The transverse-field Ising model on a 10-site fragment of the face-centred cubic lattice, at Γ = 0.5

With Pauli matrices on 10 sites, H = C − Γ Σ Xᵢ and C = Σ J ZᵢZⱼ over 17 bonds:
J = 2 on 7–9, 7–10
J = 1 on 1–7, 2–3, 3–4, 4–5, 4–6, 4–8, 7–8, 8–9, 8–10
J = −1 on 1–3, 3–7, 3–8, 4–7, 6–8, 9–10
Bound the lowest energy E₀.

Bounds are rounded outwards (lower ones down, upper ones up), and the values g(b) are rounded down before they are summed. Errors come from the printed bounds.

C is least, −13, in 6 configurations, such as {1,3,5,6,7,8} down, which frustrates 1–7, 4–7, 7–8. So −13 − 10×0.5 = −18 ≤ E₀ ≤ −13. Give each site half of its bonds' energy, of size at most ½Σ|J|. Xᵢ anticommutes with that, so E₀ ≥ −2×√(0.5² + 0.5²) − 2×√(0.5² + 1²) − 2×√(0.5² + 2²) − 2×√(0.5² + 2.5²) − √(0.5² + 3²) − √(0.5² + 4²) ≥ −19.945. That ignores frustration. Sharing out only 0.2C, and bounding the rest by C's minimum, E₀ ≥ −0.8×13 − 2×√(0.5² + 0.1²) − 2×√(0.5² + 0.2²) − 2×√(0.5² + 0.4²) − 2×√(0.5² + 0.5²) − √(0.5² + 0.6²) − √(0.5² + 0.8²) ≥ −16.917.

No off-diagonal element is positive, so E₀ ≥ min Hψ/ψ over configurations, for any ψ > 0 (Barta). Take ψ = r^(C/2) with r = 0.66. If flipping site i raises C by 2bᵢ, then Hψ/ψ = Σ g(bᵢ) with g(b) = −b/2 − 0.5×0.66ᵇ, which is at least −4.019 at b = 8, −3.042 at 6, −2.563 at 5, −2.095 at 4, −1.644 at 3, −1.218 at 2, −0.83 at 1, −0.5 at 0, −0.258 at −1, −0.148 at −2, −0.24 at −3, −0.636 at −4, −1.493 at −5, −3.05 at −6, −9.888 at −8. The worst configuration at each value of C:
C | configurations | down spins of the worst | Hψ/ψ
−13 | 6 | {1,3,5,6,7,8} | g(5) + 3g(4) + g(3) + 2g(2) + 2g(1) + g(0) ≥ −15.088
−11 | 12 | {1,3,6,7,8} | g(5) + 3g(4) + 2g(2) + 2g(1) + g(0) + g(−1) ≥ −13.702
−9 | 38 | {1,3,5,6,8} | g(6) + g(5) + g(3) + 2g(2) + 2g(1) + 2g(0) + g(−2) ≥ −12.493
−7 | 64 | {2,3,4,7} | g(8) + g(3) + 3g(2) + g(1) + 2g(0) + g(−1) + g(−3) ≥ −11.645
−5 | 90 | {3,5,6,8} | g(6) + g(5) + g(2) + 3g(1) + 2g(0) + g(−2) + g(−4) ≥ −11.097
−3 | 116 | {1,5,6,7,8} | 2g(4) + 2g(2) + 2g(1) + g(0) + g(−1) + g(−2) + g(−5) ≥ −10.685
−1 | 158 | {2,4} | g(5) + g(3) + g(2) + 2g(1) + 2g(0) + 2g(−2) + g(−6) ≥ −11.431
1 | 200 | {2,4,5} | g(5) + g(2) + 2g(1) + 2g(0) + g(−1) + 2g(−2) + g(−6) ≥ −10.045
3 | 146 | {1,3,5,6} | g(3) + g(2) + 3g(1) + g(0) + 2g(−2) + g(−4) + g(−6) ≥ −9.834
5 | 92 | {3,4,5,6,8} | g(4) + g(1) + 3g(0) + 2g(−1) + g(−2) + g(−5) + g(−6) ≥ −9.632
7 | 58 | {3,4} | g(2) + 3g(1) + 4g(−2) + g(−3) + g(−8) ≥ −14.428
9 | 24 | {2,3,4} | g(2) + 2g(1) + g(−1) + 4g(−2) + g(−5) + g(−8) ≥ −15.109
11 | 14 | {2,3,4,5} | g(2) + 3g(−1) + 4g(−2) + g(−5) + g(−8) ≥ −13.965
13 | 4 | {2,3,4,6} | g(1) + 2g(−1) + 4g(−2) + g(−4) + g(−5) + g(−8) ≥ −13.955
15 | 2 | {2…6} | 2g(−1) + 4g(−2) + g(−3) + g(−4) + g(−5) + g(−8) ≥ −13.365
So Barta's bound is E₀ ≥ −15.109.

The eigenvector certifies −14.01989 ≤ E₀ ≤ −14.01988. It has mean X ≈ 0.31, and weight ≈ 0.85 on the 6 minima of C. Optimized Barta and Rayleigh bounds, with sizes counted after symmetry, and errors from that upper end relative to the 1.01988 that it gains below −13:
  log ψ ∝ C (1 parameter): −15.088 (105%) and −13.733 (28%)
  a weight per bond (15 parameters, 0.2 s): −14.238 (21%) and −13.926 (9.2%)
  + ZᵢZⱼ at distance 2 (31 parameters, 0.3 s): −14.073 (5.2%) and −13.998 (2.1%)
  + all ZᵢZⱼ (37 parameters, 0.2 s): −14.059 (3.8%) and −14.004 (1.6%)
  + any function of each bᵢ (54 parameters, 0.8 s): −14.033 (1.3%) and −14.0169 (0.29%)
Minimizing ⟨H⟩ subject only to ⟨O†O⟩ ≥ 0 needs no enumeration. It gives −14.811 (78%; 120 moments) with O spanned by 1 and single Paulis, −14.246 (22%; 280 moments) with bond ZZ too and −14.0214 (0.15%; 1614 moments, 3 s) with all bond strings.

The two simple lower bounds at other fields, each retuned, with wC shared out among the sites and the rest bounded by C's minimum:
Γ | w | anticommutation ≥ | r | Barta ≥ | E₀ ≤
0.25 | 0.1 | −14.96 | 0.596 | −13.90 | −13.38
1 | 0.4 | −20.84 | 0.736 | −18.06 | −16.06
3 | 1 | −36.68 | 0.8636 | −34.04 | −32.03
10 | 1 | −102.35 | 0.9524 | −101.37 | −100.58